Is the ground state in a magnetic field rotationally symmetric?

(a) A particle in the plane has H = −∇² − BL + B²r²/4 + v, with L its angular momentum, B = 3 and v = r²/4 − 8r. Let E(m) be its lowest energy with L = m. Without a field the ground state has m = 0. Prove or refute that it still has.
(b) As in (a), with v = r²/4 − 16r.

Bounds are rounded outwards (lower ones down, upper ones up). Differences and percentages come from the rounded numbers as printed.

(a) For ψ = rᵐe^(imθ)f(r) with m ≥ 0, f is a radial function in 2m + 2 dimensions with V = v + B²r²/4 − mB, and E(−m) = E(m) + 2mB.

For m = 5, V = 5r²/2 − 8r − 15. The state f = e^(−a²r²/2) has ⟨rⁿ⁺²⟩/⟨rⁿ⟩ = (n + 12)/(2a²) and ⟨r⟩ = 693√π/(512a), and kinetic energy 6a². So ⟨H⟩ = 6a² + 15/a² − 693√π/(64a) − 15, which has a minimum near a = 0.982, and a = 1 gives E(5) ≤ 6 + 15 − 693√π/64 − 15 = 6 − 693√π/64 < −13.19.

For m = 0, V = 5r²/2 − 8r. For real W(r), integrating ‖ψ′ + Wψ‖² by parts gives H = A†A + U, with A = d/dr + W and U = V + div W − W², where div W = W′ + W/r (it is enough to treat ψ that vanish near r = 0). As A†A ≥ 0, E(0) ≥ inf U, and a number lies under U if the difference can be written with no negative term. With W = ar, U = (5/2 − a²)r² − 8r + 2a, and inf U is largest near a = 0.353. For W = r/2,
  div W = 1 and W² = r²/4
  U = 9r²/4 − 8r + 1
  U + 55/9 = 9r²/4 − 8r + 64/9 = (9/4)(r − 16/9)² ≥ 0
so E(0) ≥ −55/9 > −6.12.

So the claim is false. Uncertified, the levels for m = 0 to 5 are −4.981, −7.357, −9.187, −10.715, −12.047 and −13.237. The proved E(0) − E(5) ≥ −6.12 + 13.19 = 7.07 is 86% of the numerical difference.

(b) For m = 5, V = 5r²/2 − 16r − 15. Take f = φ = r¹⁵ e^(−6r), so that f′/φ = 15/r − 6. Averaging over the normalized φ², ⟨rⁿ⁺¹⟩/⟨rⁿ⟩ = (n + 42)/12, so ⟨1/r²⟩ = 18/205, ⟨1/r⟩ = 12/41, ⟨r⟩ = 7/2 and ⟨r²⟩ = 301/24. Then
  kinetic = ⟨36 − 180/r + 225/r²⟩ = 36 − 2160/41 + 810/41 = 126/41
  potential = ⟨5r²/2 − 16r − 15⟩ = 1505/48 − 56 − 15 = −1903/48
and E(5) ≤ 126/41 − 1903/48 = −71975/1968 < −36.57.

For m = 0, V = 5r²/2 − 16r. With W = ar, U = (5/2 − a²)r² − 16r + 2a, and inf U is largest near a = 0.0969. For W = r/3,
  div W = 2/3 and W² = r²/9
  U = 43r²/18 − 16r + 2/3
  U + 157/6 = 43r²/18 − 16r + 161/6 = (43/18)(r − 144/43)² + 11/258 ≥ 0
so E(0) ≥ −157/6 > −26.17.

So the claim is false. Uncertified, the levels for m = 0 to 5 are −24.046, −26.938, −29.620, −32.111, −34.433 and −36.607. The proved E(0) − E(5) ≥ −26.17 + 36.57 = 10.4 is 83% of the numerical difference.